An interlayer exciton

The carriers' planes are d = 0.2 apart, so v = 1/√(r² + 0.04). In excitonic units the relative motion in the continuum plane has H = −½∇² + V, with V = −v. Enclose E, the second level with angular momentum m = 1.

Bounds are rounded outwards (lower ones down, upper ones up), and coefficients so as to lower each tangent and raise the parabola. Gaps and percentages come from the printed numbers.

On radial functions, with measure r dr, H = −½(d²/dr² + (1/r)d/dr) + 0.5/r² + V. Near 0, v ≈ 5 − 62.5r², and far out v ≈ 1/r − 0.02/r³. Since V ≥ −1/r, the Coulomb level with one node, n = 5/2, gives E ≥ −1²/(2·2.5²) = −2/25. V is convex in 1/r, so it lies above its tangent at r = 6.4, −0.0002 − 0.9986/r. Hence E ≥ −0.0002 − 0.9986²/(2·2.5²) ≥ −0.08. V is concave in r², so it lies below the parabola −0.0937 + 0.0001221r² that touches at r = 16. Its frequency is ω = √0.0002442, so E ≤ −0.0937 + 4ω ≤ −0.0311.

Some values, each from the unrounded v:
r | r·v | V | tangent | parabola
0.3 | 0.832 | −2.77 | −3.33 | −0.0937
0.9 | 0.976 | −1.08 | −1.11 | −0.0936
2 | 0.995 | −0.498 | −0.500 | −0.0932
5 | 0.999 | −0.200 | −0.200 | −0.0906
7 | 1.00 | −0.143 | −0.143 | −0.0877
9 | 1.00 | −0.111 | −0.111 | −0.0838
10 | 1.00 | −0.100 | −0.100 | −0.0815
20 | 1.00 | −0.0500 | −0.0501 | −0.0449
50 | 1.00 | −0.0200 | −0.0202 | 0.212

Temple's E ≥ ⟨H⟩ − variance/(ρ − ⟨H⟩) needs a floor ρ under all but two levels of m = 1. The tangent at r = 12, with n = 7/2, gives −0.00003 − 0.9996²/(2·3.5²) ≥ −0.04082. That is used as ρ.

Lehmann's and Ritz's bounds from r (1 + αr)exp(−αr), with a geometric sequence of α chosen afresh in each row. The moments (uncertified) are Ritz's, and the variance is that of the mixture with the highest Temple bound. Gaps are relative to the binding at the best upper bound.
functions | first α | ratio | ⟨r⟩ | ⟨v⟩ | variance | lower | upper | gap/binding | seconds, given the α
2 | 0.28 | 3 | 10.7 | 0.128 | 6.7e-4 | −0.096 | −0.076 | 0.25 | 0.02
3 | 0.28 | 3 | 10.6 | 0.132 | 8.1e-5 | −0.0794 | −0.0771 | 0.029 | 0.02
4 | 0.1 | 3 | 9.64 | 0.151 | 6.3e-5 | −0.0796 | −0.0783 | 0.016 | 0.03
6 | 0.4 | 1.5 | 9.06 | 0.157 | 3.4e-6 | −0.078890 | −0.078807 | 0.0011 | 0.03
9 | 0.4 | 1.3 | 9.14 | 0.156 | 4.7e-7 | −0.0788326 | −0.0788228 | 1.2e-4 | 0.04
13 | 0.4 | 1.3 | 9.14 | 0.156 | 2.0e-8 | −0.07882304 | −0.07882290 | 1.8e-6 | 0.06
18 | 0.3 | 1.3 | 9.14 | 0.156 | 2.2e-11 | −0.078822959308 | −0.078822959241 | 8.5e-10 | 0.07

So −0.078822959308 ≤ E ≤ −0.078822959241. Half of the variance comes from r < 0.64 with two functions, and from r < 20 with 18. Relative to the binding energy, the earlier lower bounds fall short of the best upper one by 1.5% (Coulomb) and 1.5% (tangent).

Some low levels:
m, level | tangent | parabola | lower | upper
0, 1 | −1.465 | −0.481 | −1.013044 | −1.013037
1, 1 | −0.2207 | −0.1246 | −0.216689 | −0.216682
0, 2 | −0.2207 | −0.0554 | −0.174060 | −0.174059
2, 1 | −0.08 | −0.0554 | −0.079833 | −0.079831
1, 2 | −0.08 | −0.0311 | −0.078823 | −0.078822
0, 3 | −0.08 | −0.01998 | −0.068914 | −0.068910
So 2p lies at least 0.0426 below 2s, with which 1/r makes it degenerate. The first two s levels' upper bounds give binding energies in the ratio 5.8, against 9 for 1/r.